Envelope bounds from Coulomb and oscillator tangents

(a) A particle in three dimensions has H = −∇² + V with V = ln(r² + 1)/2 − 8/√(r² + 1) (ħ²/2m = 1). E(n, ℓ) is the level with n radial nodes and angular momentum ℓ. Enclose E(0, 4), E(1, 0) and E(1, 2).
(b) As in (a), with V = 2 ln(r² + 1) − 8/√(r² + 1).
(c) As in (a), with V = 4 ln(r² + 1) − 8/√(r² + 1).

Bounds are rounded outwards (lower ones down, upper ones up). Percentage gaps come from the rounded numbers as printed.

(a) Here V′ = r/(r² + 1) + 8r/(r² + 1)^(3/2), and
  (r²V′)′ = r²(r² + 3)/(r² + 1)² + 24r²/(r² + 1)^(5/2) ≥ 0
  (V′/r)′ = −2r/(r² + 1)² − 24r/(r² + 1)^(5/2) ≤ 0
So V is convex in −1/r and concave in r². It lies above each tangent A − Z/r, with levels A − Z²/(2n + 2ℓ + 2)², and below each tangent B + ω²r², with levels B + ω(4n + 2ℓ + 3).

E(0, 4). The best Coulomb contact solves r³V′ = 50, near r = 4.34. At r = 9/2, Z = r²V′ = 729/170 + 5832√85/7225 and A = V + rV′ = 81/85 − 64√85/7225 + ln(85/4)/2, so E ≥ 81/85 − 64√85/7225 + ln(85/4)/2 − (729/1700 + 2916√85/36125)² > 1.02. For the oscillator r³V′ = 121/2 near 4.93. At r = 5, ω² = V′/(2r) = 1/52 + √26/169 and B = V − rV′/2 = −25/52 − 77√26/169 + (1/2) ln 26, so E ≤ −25/52 − 77√26/169 + (1/2) ln 26 + 11√(1/52 + √26/169) < 1.27.

E(1, 0). The best Coulomb contact solves r³V′ = 8, near r = 1.46. At r = 3/2, Z = r²V′ = 27/26 + 216√13/169 and A = V + rV′ = 9/13 − 64√13/169 + ln(13/4)/2, so E ≥ 9/13 − 64√13/169 + ln(13/4)/2 − (27/104 + 54√13/169)² > −2.08. For the oscillator r³V′ = 49/2 near 2.72. At r = 3, ω² = V′/(2r) = 1/20 + √10/25 and B = V − rV′/2 = −9/20 − 29√10/25 + (1/2) ln 10, so E ≤ −9/20 − 29√10/25 + (1/2) ln 10 + 7√(1/20 + √10/25) < −0.02.

E(1, 2). The best Coulomb contact solves r³V′ = 32, near r = 3.23. At r = 3, Z = r²V′ = 27/10 + 54√10/25 and A = V + rV′ = 9/10 − 2√10/25 + (1/2) ln 10, so E ≥ 9/10 − 2√10/25 + (1/2) ln 10 − (27/80 + 27√10/100)² > 0.37. For the oscillator r³V′ = 121/2 near 4.93. At r = 5, ω² = V′/(2r) = 1/52 + √26/169 and B = V − rV′/2 = −25/52 − 77√26/169 + (1/2) ln 26, so E ≤ −25/52 − 77√26/169 + (1/2) ln 26 + 11√(1/52 + √26/169) < 1.27.

The bounds, and their gap as a share of the state's kinetic energy, are
level | lower | upper | numerical (uncertified) | kinetic energy (uncertified) | gap
E(0, 4) | 1.02 | 1.27 | 1.085 | 1.30 | 19%
E(1, 0) | −2.08 | −0.02 | −0.866 | 1.54 | 134%
E(1, 2) | 0.37 | 1.27 | 0.691 | 1.36 | 66%

(b) Here V′ = 4r/(r² + 1) + 8r/(r² + 1)^(3/2), and
  (r²V′)′ = 4r²(r² + 3)/(r² + 1)² + 24r²/(r² + 1)^(5/2) ≥ 0
  (V′/r)′ = −8r/(r² + 1)² − 24r/(r² + 1)^(5/2) ≤ 0
So V is convex in −1/r and concave in r².

E(0, 4). The best Coulomb contact solves r³V′ = 50, near r = 2.91. At r = 3, Z = r²V′ = 54/5 + 54√10/25 and A = V + rV′ = 18/5 − 2√10/25 + 2 ln 10, so E ≥ 18/5 − 2√10/25 + 2 ln 10 − (27/25 + 27√10/125)² > 4.84. For the oscillator r³V′ = 121/2 near 3.23. At r = 3, ω² = V′/(2r) = 1/5 + √10/25 and B = V − rV′/2 = −9/5 − 29√10/25 + 2 ln 10, so E ≤ −9/5 − 29√10/25 + 2 ln 10 + 11√(1/5 + √10/25) < 5.43.

E(1, 0). The best Coulomb contact solves r³V′ = 8, near r = 1.22. At r = 4/3, Z = r²V′ = 2816/375 and A = V + rV′ = 104/125 + 2 ln(25/9), so E ≥ 104/125 + 2 ln(25/9) − (704/375)² > −0.65. For the oscillator r³V′ = 49/2 near 2.01. At r = 2, ω² = V′/(2r) = 2/5 + 4√5/25 and B = V − rV′/2 = −8/5 − 56√5/25 + 2 ln 5, so E ≤ −8/5 − 56√5/25 + 2 ln 5 + 7√(2/5 + 4√5/25) < 2.71.

E(1, 2). The best Coulomb contact solves r³V′ = 32, near r = 2.30. At r = 5/2, Z = r²V′ = 250/29 + 1000√29/841 and A = V + rV′ = 100/29 − 64√29/841 + 2 ln(29/4), so E ≥ 100/29 − 64√29/841 + 2 ln(29/4) − (125/116 + 125√29/841)² > 3.47. For the oscillator r³V′ = 121/2 near 3.23. At r = 3, ω² = V′/(2r) = 1/5 + √10/25 and B = V − rV′/2 = −9/5 − 29√10/25 + 2 ln 10, so E ≤ −9/5 − 29√10/25 + 2 ln 10 + 11√(1/5 + √10/25) < 5.43.

The bounds, and their gap as a share of the state's kinetic energy, are
level | lower | upper | numerical (uncertified) | kinetic energy (uncertified) | gap
E(0, 4) | 4.84 | 5.43 | 5.064 | 2.90 | 20%
E(1, 0) | −0.65 | 2.71 | 1.640 | 2.66 | 126%
E(1, 2) | 3.47 | 5.43 | 4.433 | 2.82 | 70%

(c) Here V′ = 8r/(r² + 1) + 8r/(r² + 1)^(3/2), and
  (r²V′)′ = 8r²(r² + 3)/(r² + 1)² + 24r²/(r² + 1)^(5/2) ≥ 0
  (V′/r)′ = −16r/(r² + 1)² − 24r/(r² + 1)^(5/2) ≤ 0
So V is convex in −1/r and concave in r².

E(0, 4). The best Coulomb contact solves r³V′ = 50, near r = 2.30. At r = 7/3, Z = r²V′ = 1372/87 + 686√58/841 and A = V + rV′ = 196/29 − 54√58/841 + 4 ln(58/9), so E ≥ 196/29 − 54√58/841 + 4 ln(58/9) − (686/435 + 343√58/4205)² > 8.89. For the oscillator r³V′ = 121/2 near 2.53. At r = 5/2, ω² = V′/(2r) = 16/29 + 32√29/841 and B = V − rV′/2 = −100/29 − 664√29/841 + 4 ln(29/4), so E ≤ −100/29 − 664√29/841 + 4 ln(29/4) + 11√(16/29 + 32√29/841) < 9.80.

E(1, 0). The best Coulomb contact solves r³V′ = 8, near r = 1.06. At r = 1, Z = r²V′ = 4 + 2√2 and A = V + rV′ = 4 − 2√2 + 4 ln 2, so E ≥ 4 − 2√2 + 4 ln 2 − (1 + √2/2)² > 1.02. For the oscillator r³V′ = 49/2 near 1.66. At r = 3/2, ω² = V′/(2r) = 16/13 + 32√13/169 and B = V − rV′/2 = −36/13 − 280√13/169 + 4 ln(13/4), so E ≤ −36/13 − 280√13/169 + 4 ln(13/4) + 7√(16/13 + 32√13/169) < 5.66.

E(1, 2). The best Coulomb contact solves r³V′ = 32, near r = 1.87. At r = 2, Z = r²V′ = 64/5 + 64√5/25 and A = V + rV′ = 32/5 − 8√5/25 + 4 ln 5, so E ≥ 32/5 − 8√5/25 + 4 ln 5 − (8/5 + 8√5/25)² > 6.76. For the oscillator r³V′ = 121/2 near 2.53. At r = 5/2, ω² = V′/(2r) = 16/29 + 32√29/841 and B = V − rV′/2 = −100/29 − 664√29/841 + 4 ln(29/4), so E ≤ −100/29 − 664√29/841 + 4 ln(29/4) + 11√(16/29 + 32√29/841) < 9.80.

The bounds, and their gap as a share of the state's kinetic energy, are
level | lower | upper | numerical (uncertified) | kinetic energy (uncertified) | gap
E(0, 4) | 8.89 | 9.80 | 9.306 | 4.65 | 20%
E(1, 0) | 1.02 | 5.66 | 4.360 | 3.87 | 120%
E(1, 2) | 6.76 | 9.80 | 8.478 | 4.42 | 69%